The third gap of the optical superlattice −6 cos 2x + 5 cos 10x

An atom on the infinite line has H = −d²/dx² + V with V = −6 cos 2x + 5 cos 10x, of period π, in recoil units. Bound the gap between bands 3 and 4.

Bounds are rounded outwards (lower ones down, upper ones up). Percentages, and bounds on the gap for this V, come from the printed numbers.

V is even, so by Floquet theory gap n lies between the levels aₙ and bₙ that grow out of cos nx and sin nx. Here they are a₃ and b₃, of antiperiod π. Subdividing the period proves V ≥ v = −9.91, against −11 from the amplitudes alone.

a₃ is the second level among cos x, cos 3x, cos 5x, …, where
V cos x = −3 cos x − 3 cos 3x + 2.5 cos 9x + 2.5 cos 11x
V cos 3x = −3 cos x − 3 cos 5x + 2.5 cos 7x + 2.5 cos 13x
V cos 5x = −3 cos 3x + 2.5 cos 5x − 3 cos 7x + 2.5 cos 15x
V cos 7x = 2.5 cos 3x − 3 cos 5x − 3 cos 9x + 2.5 cos 17x
V cos 9x = 2.5 cos x − 3 cos 7x − 3 cos 11x + 2.5 cos 19x
Twice the mean of f(H − E)g, for f and g up to cos 9x, is the matrix

  [−2 − E, −3, 0, 0, 2.5]
  [−3, 9 − E, −3, 2.5, 0]
  [0, −3, 27.5 − E, −3, 0]
  [0, 2.5, −3, 49 − E, −3]
  [2.5, 0, 0, −3, 81 − E]

At E = 9.205 its pivots in Gaussian elimination (exact in sign) are −11.2, 0.598, 3.25, 1.36 and −0.253. As two are negative, min–max gives a₃ < 9.205. On the omitted waves H − E ≥ q² + v − E, where q ≥ 11 is the wave number. So the Schur complement is at least the matrix minus Σ uuᵀ/(q² + v − E), with u each wave's column of couplings. For the lower bound take E = 9.162:

omitted | u | denominator
cos 11x | (2.5, 0, 0, 0, −3) | 121 − 9.91 − 9.162 = 101.928
cos 13x | (0, 2.5, 0, 0, 0) | 169 − 9.91 − 9.162 = 149.928
cos 15x | (0, 0, 2.5, 0, 0) | 225 − 9.91 − 9.162 = 205.928
cos 17x | (0, 0, 0, 2.5, 0) | 289 − 9.91 − 9.162 = 269.928
cos 19x | (0, 0, 0, 0, 2.5) | 361 − 9.91 − 9.162 = 341.928

The entries that change are
(1, 1): −11.162 − 6.25/101.928 ≈ −11.223318
(1, 5): 2.5 + 7.5/101.928 ≈ 2.573581
(2, 2): −0.162 − 6.25/149.928 ≈ −0.203687
(3, 3): 18.338 − 6.25/205.928 ≈ 18.307650
(4, 4): 39.838 − 6.25/269.928 ≈ 39.814846
(5, 5): 71.838 − 9/101.928 − 6.25/341.928 ≈ 71.731424

The pivots become −11.2, 0.598, 3.26, 1.49 and 1.32. As only one is negative, a₃ ≥ 9.162.

b₃ is the second level among sin x, sin 3x, sin 5x, …, where
V sin x = 3 sin x − 3 sin 3x − 2.5 sin 9x + 2.5 sin 11x
V sin 3x = −3 sin x − 3 sin 5x − 2.5 sin 7x + 2.5 sin 13x
V sin 5x = −3 sin 3x − 2.5 sin 5x − 3 sin 7x + 2.5 sin 15x
V sin 7x = −2.5 sin 3x − 3 sin 5x − 3 sin 9x + 2.5 sin 17x
V sin 9x = −2.5 sin x − 3 sin 7x − 3 sin 11x + 2.5 sin 19x
Up to sin 9x the matrix is

  [4 − E, −3, 0, 0, −2.5]
  [−3, 9 − E, −3, −2.5, 0]
  [0, −3, 22.5 − E, −3, 0]
  [0, −2.5, −3, 49 − E, −3]
  [−2.5, 0, 0, −3, 81 − E]

At E = 9.622 its pivots are −5.62, 0.979, 3.68, 2.13 and −4.16. As two are negative, b₃ < 9.622. For the lower bound take E = 9.576:

omitted | u | denominator
sin 11x | (2.5, 0, 0, 0, −3) | 121 − 9.91 − 9.576 = 101.514
sin 13x | (0, 2.5, 0, 0, 0) | 169 − 9.91 − 9.576 = 149.514
sin 15x | (0, 0, 2.5, 0, 0) | 225 − 9.91 − 9.576 = 205.514
sin 17x | (0, 0, 0, 2.5, 0) | 289 − 9.91 − 9.576 = 269.514
sin 19x | (0, 0, 0, 0, 2.5) | 361 − 9.91 − 9.576 = 341.514

The entries that change are
(1, 1): −5.576 − 6.25/101.514 ≈ −5.637568
(1, 5): −2.5 + 7.5/101.514 ≈ −2.426119
(2, 2): −0.576 − 6.25/149.514 ≈ −0.617802
(3, 3): 12.924 − 6.25/205.514 ≈ 12.893588
(4, 4): 39.424 − 6.25/269.514 ≈ 39.400810
(5, 5): 71.424 − 9/101.514 − 6.25/341.514 ≈ 71.317041

The pivots become −5.64, 0.979, 3.70, 2.26 and 5.60. As only one is negative, b₃ ≥ 9.576.

So 0.371 ≤ b₃ − a₃ ≤ 0.46. With other numbers of waves in each sector:

waves | a₃ | b₃ | uncertainty/gap | time
2 | [8.2, 9.8] | [9.0, 10.5] | 746% | 3 ms
3 | [9.12, 9.31] | [9.50, 9.84] | 128% | 2 ms
4 | [9.161, 9.209] | [9.574, 9.634] | 26% | 2 ms
5 | [9.162, 9.205] | [9.576, 9.622] | 21% | 2 ms
6 | [9.162, 9.202] | [9.578, 9.611] | 18% | 2 ms
7 | [9.16512, 9.16603] | [9.5804, 9.5823] | 0.68% | 3 ms
8 | [9.165170, 9.165224] | [9.58054, 9.58068] | 0.047% | 2 ms
9 | [9.1651724, 9.1651765] | [9.5805467, 9.5805530] | 0.0025% | 2 ms
10 | [9.1651724, 9.1651757] | [9.5805468, 9.5805505] | 0.0017% | 3 ms
11 | [9.1651724, 9.1651753] | [9.5805469, 9.5805493] | 0.0013% | 2 ms
12 | [9.16517253, 9.16517258] | [9.58054698, 9.58054707] | 3.4×10⁻⁵% | 3 ms

The gap therefore lies in [0.41537440, 0.41537454]. Against b₃ ≈ 9.58055, the upper bound from five waves, 9.62135, is 0.04080 too high and the lower one, 9.57694, is 0.00361 too low. Using the smallest denominator throughout would leave it 0.01993 too low. Aronszajn's projection of V − v on the same waves leaves it 0.00318 too low.

Perturbatively, a₃ − b₃ is about twice the amplitude for scattering from wave number −3 to 3. Keeping only forward steps:
−3 → −1 → 1 → 3: (−3)×(−3)×(−3)/(8×8) ≈ −0.422
Twice that is about −0.844, which is 2.03 times the true value.

Changing one amplitude:

amplitude of cos 10x | a₃ − b₃
−5 | [−0.988, −0.987]
0 | [−0.693, −0.692]
2.5 | [−0.552, −0.551]
5 | [−0.416, −0.415]
10 | [−0.159, −0.158]
15 | [0.0766, 0.0767]

The change of sign proves that gap 3 closes for some amplitude between 10 and 15.